Certified correlations of a spin-½ Heisenberg strip with four sites, one square and two pentagons per cell

Each cell n ∈ ℤ has spins aₙ, bₙ, cₙ and dₙ of length ½ (ħ = 1), and

H = Σₙ [2 (aₙ·cₙ + aₙ·dₙ) + aₙ·aₙ₊₁ + bₙ·aₙ₊₁ + cₙ·bₙ₊₁ + dₙ·bₙ₊₁].

Bound the mean of O = cₙ·bₙ₊₁, averaged over n, in every ground state, and then other correlations.

Bounds, including those on probabilities, are rounded outwards (lower ones down, upper ones up). Widths and probabilities come from the printed bounds.

The spectrum of O runs from −0.75 to 0.25. A matrix-product state of bond dimension χ = 48 has energy at most U = −3.091 per cell. A ground state of H is a trial state for H + tΣₙO, so if that operator's energy is at least L(t), then t⟨O⟩ ≥ L(t) − U.

For t = −2, that operator is the sum of the translates of

K = 2 a₁·c₁ + 2 a₁·d₁ + a₁·a₂ + b₁·a₂ − c₁·b₂ + d₁·b₂.

The sectors of K begin at −3.152 for total spin 0, −2.871 for 1, −1.957 for 2 and 1.5 for 3. So ⟨O⟩ ≤ (−3.152 + 3.091)/(−2) ≤ 0.031.

Averaged over translations, any state's density matrix on the consecutive sites b₁, c₁, d₁, a₂, b₂, c₂, d₂, a₃, b₃, c₃, d₃ (written b₁…d₃) has equal marginals on its first and last seven spins. Minimizing the energy over all such matrices, at round values of t picked with hindsight from the optimization below, gives:

t | L(t) | ⟨O⟩
−1 | −2.716 | ≤ −0.375
−0.5 | −2.901 | ≤ −0.380
−0.2 | −3.0311 | ≤ −0.299
0.5 | −3.384 | ≥ −0.586
1 | −3.666 | ≥ −0.575
2 | −4.283 | ≥ −0.596

With t optimized for each side, and shown rounded, the interval closes as follows. Each row rests on separate certificates, which are not printed. Widths are fractions of the operator's spectral range.

best cluster tried of each length, by L(0) | L(0) | best t (lower, upper) | ⟨O⟩ | width | time
a₁…b₂ | −3.766 | 38, −2.77 | −0.749 to −0.017 | 73% | 0.05 s
c₁…a₃ | −3.286 | 2.17, −1.255 | −0.649 to −0.122 | 53% | 0.05 s
b₁…a₃ | −3.183 | 1.54, −0.91 | −0.635 to −0.302 | 33% | 0.08 s
b₁…b₃ | −3.135 | 0.97, −0.69 | −0.587 to −0.369 | 22% | 0.2 s
a₁…b₃ | −3.132 | 0.93, −0.68 | −0.580 to −0.373 | 21% | 0.5 s
b₁…d₃ | −3.126 | 0.8526, −0.65 | −0.574 to −0.385 | 19% | 2 s

Without any U, b₁…d₃ allows −0.75 to 0.25; with U = −1.798 (χ = 1), −0.75 to 0.240; with U = −2.493 (χ = 2), −0.745 to 0.001; with U = −3.019 (χ = 4), −0.631 to −0.304; with U = −3.068 (χ = 8), −0.597 to −0.354.

The same method bounds other means. The last two columns, from the density matrix that gives L(0) and from the trial state, are uncertified.

operator | spectral range | proved on b₁…d₃ | width | at L(0) | trial state
aₙ·cₙ | 1 | −0.566 to −0.384 | 18% | −0.479 | −0.483
aₙ·aₙ₊₁ | 1 | −0.154 to 0.003 | 16% | −0.081 | −0.069
bₙ·aₙ₊₁ | 1 | −0.273 to −0.056 | 22% | −0.154 | −0.114
cₙ·bₙ₊₁ | 1 | −0.574 to −0.385 | 19% | −0.486 | −0.488
aₙ·bₙ | 1 | −0.104 to 0.049 | 15% | −0.024 | −0.021
bₙ·cₙ | 1 | −0.052 to 0.110 | 16% | 0.038 | 0.019
cₙ·dₙ | 1 | 0.234 to 0.25 | 1.6% | 0.250 | 0.250
dₙ·aₙ₊₁ | 1 | −0.029 to 0.115 | 14% | 0.052 | 0.042
dₙ·cₙ₊₁ | 1 | −0.176 to 0.045 | 22% | −0.070 | −0.036

These averages over n have consequences. The spins aₙ and cₙ are entangled for at least some n, as −0.384 < −0.25, the limit for separable states, and form a singlet with mean probability 63.4 to 81.6%. The spins cₙ and bₙ₊₁ are entangled for at least some n, as −0.385 < −0.25, and form a singlet with mean probability 63.5 to 82.4%. The signs of ⟨aₙ·aₙ₊₁⟩, ⟨aₙ·bₙ⟩, ⟨bₙ·cₙ⟩, ⟨dₙ·aₙ₊₁⟩ and ⟨dₙ·cₙ₊₁⟩ stay open.